Barta's bound for the XY model on a 17-site fragment of the face-centred cubic lattice

For 17 spins 1/2, H = Σ (−SᵢˣSⱼˣ − SᵢʸSⱼʸ) over 24 bonds: 1–6, 1–8, 2–5, 2–6, 3–12, 3–13, 4–10, 4–12, 5–6, 5–15, 6–8, 6–14, 6–15, 7–9, 8–9, 8–14, 9–10, 9–11, 10–12, 10–17, 12–13, 12–16, 12–17, 13–16. Bound the lowest energy E with total Sᶻ = 1/2, and the step from E to the lowest energy with Sᶻ = 3/2.

Bounds are rounded outwards (lower ones down, upper ones up) unless marked “about”, and the stars' minima are rounded down. Errors and the step's range come from the printed bounds.

Every exchange element is −1/2, though the graph has odd loops, so E ≥ min Hψ/ψ for any ψ > 0 on the 24,310 configurations with 8 spins down. If a counts antiparallel bonds, ψ = 1 has Hψ/ψ = −0.5a. As a is at most 20 and averages 24×2×8×9/(17×16) = 216/17, −10 ≤ E ≤ −6.352.

Take ψ = tᵃ with t = 1.17. Exchanging an antiparallel bond's spins adds −½t^(the change in a) to the diagonal energy. The worst configuration at each a:
a | configurations | down spins of the worst | Hψ/ψ
20 | 1 | {5,6,7,8,10,11,12,13} | −½(4t⁻¹ + 12t⁻² + 2t⁻³ + 2t⁻⁴) ≥ −7.251
19 | 14 | {1,2,9,10,12,13,14,15} | −½(2 + 6t⁻¹ + 11t⁻²) ≥ −7.582
18 | 103 | {1,2,3,9,10,14,15,16} | −½(5 + 6t⁻¹ + 7t⁻²) ≥ −7.621
17 | 454 | {2,6,8,9,10,12,13,15} | −½(2t + 6 + 5t⁻¹ + 4t⁻²) ≥ −7.768
16 | 1389 | {2,3,6,8,9,10,15,16} | −½(2t + 9 + 5t⁻¹) ≥ −7.807
15 | 3078 | {2,3,6,8,9,10,13,15} | −½(t² + 4t + 7 + 3t⁻¹) ≥ −7.807
14 | 4523 | {1,2,3,5,8,9,10,13} | −½(2t² + 5t + 6 + t⁻¹) ≥ −7.722
13 | 4508 | {2,3,4,5,8,9,10,12} | −½(3t² + 6t + 4) ≥ −7.564
12 | 3792 | {1,2,3,4,6,8,9,10} | −½(5t² + 5t + 2) ≥ −7.348
11 | 2622 | {1,2,3,4,7,8,9,10} | −½(t³ + 6t² + 2t + 2) ≥ −7.078
10 | 1775 | {2,3,5,7,8,9,11,13} | −½(t⁶ + t⁴ + t³ + t² + 3t + 3) ≥ −6.960
9 | 1004 | {2,3,4,5,7,9,10,11} | −½(t⁶ + t⁴ + t³ + 3t² + 2t + 1) ≥ −6.744
8 | 560 | {2,3,5,7,9,11,13,15} | −½(3t⁴ + 2t³ + 2t² + t) ≥ −6.367
7 | 290 | {2,4,5,7,9,10,11,15} | −½(t⁶ + 2t⁴ + t³ + 3t²) ≥ −6.011
6 | 129 | {1,2,3,5,6,8,13,14} | −½(t⁶ + 2t⁴ + t³ + 2t) ≥ −5.128
5 | 32 | {1,2,5…9,11} | −½(t⁶ + 3t² + t) ≥ −3.921
4 | 22 | {1,2,6,7,8,9,11,14} | −½(t⁶ + t⁴ + t³ + t) ≥ −3.606
3 | 10 | {1,2,4,5,6,8,14,15} | −½(t⁶ + t⁴ + t²) ≥ −2.904
2 | 4 | {1,2,5,6,7,8,14,15} | −½(t⁴ + t) ≥ −1.522
So E ≥ −7.807. Raising t worsens the row a = 15, and lowering it a = 16. Numerically, those values of a hold 26% and 18% of the true state's weight.

For comparison, a star of d bonds with Sᶻ = m has its lowest level at −Δ/4 − ½√((d+1)²/4 + (Δ² − 1)m²) if |m| ≤ (d − 1)/2, where Δ = 0 is the zz coupling. Its polarized states, at Δd/4, lie higher. H is half the sum of the stars of 1, 2, 3, 4 and 6 bonds around every site, with the minima −2/4, −½√(1.5² − 1×0.5²), −4/4, −½√(2.5² − 1×0.5²) and −½√(3.5² − 1×0.5²), so E ≥ ½(−2×0.5 − 8×0.708 − 2×1 − 3×1.225 − 2×1.733) = −7.9025.

The eigenvector certifies −7.01821 ≤ E ≤ −7.01820. Barta's and Rayleigh's bounds, each optimized, with parameters counted after symmetry and errors relative to that upper end:
  tᵃ (1 parameter): −7.807 (11%) and −6.820 (2.8%)
  a factor per bond and site (14 parameters, 0.2 s): −7.304 (4.1%) and −6.867 (2.2%)
  + pairs at distance 2 (25 parameters, 0.4 s): −7.129 (1.6%) and −7.0119 (0.090%)
  + all pairs (38 parameters, 0.8 s): −7.108 (1.3%) and −7.0121 (0.087%)
Rayleigh's best t is about 1.229, and at its unrounded value Barta's bound is about −8.0.

With 7 spins down, such functions give [−7.02, −6.9025]. So by them alone the step lies between −7.02 + 7.0121 = −0.0079 and −6.9025 + 7.108 = 0.2055, which doesn't even show its sign. That sector's eigenvector certifies [−6.90535, −6.90534], and the two eigenvectors narrow the difference to [0.11285, 0.11287].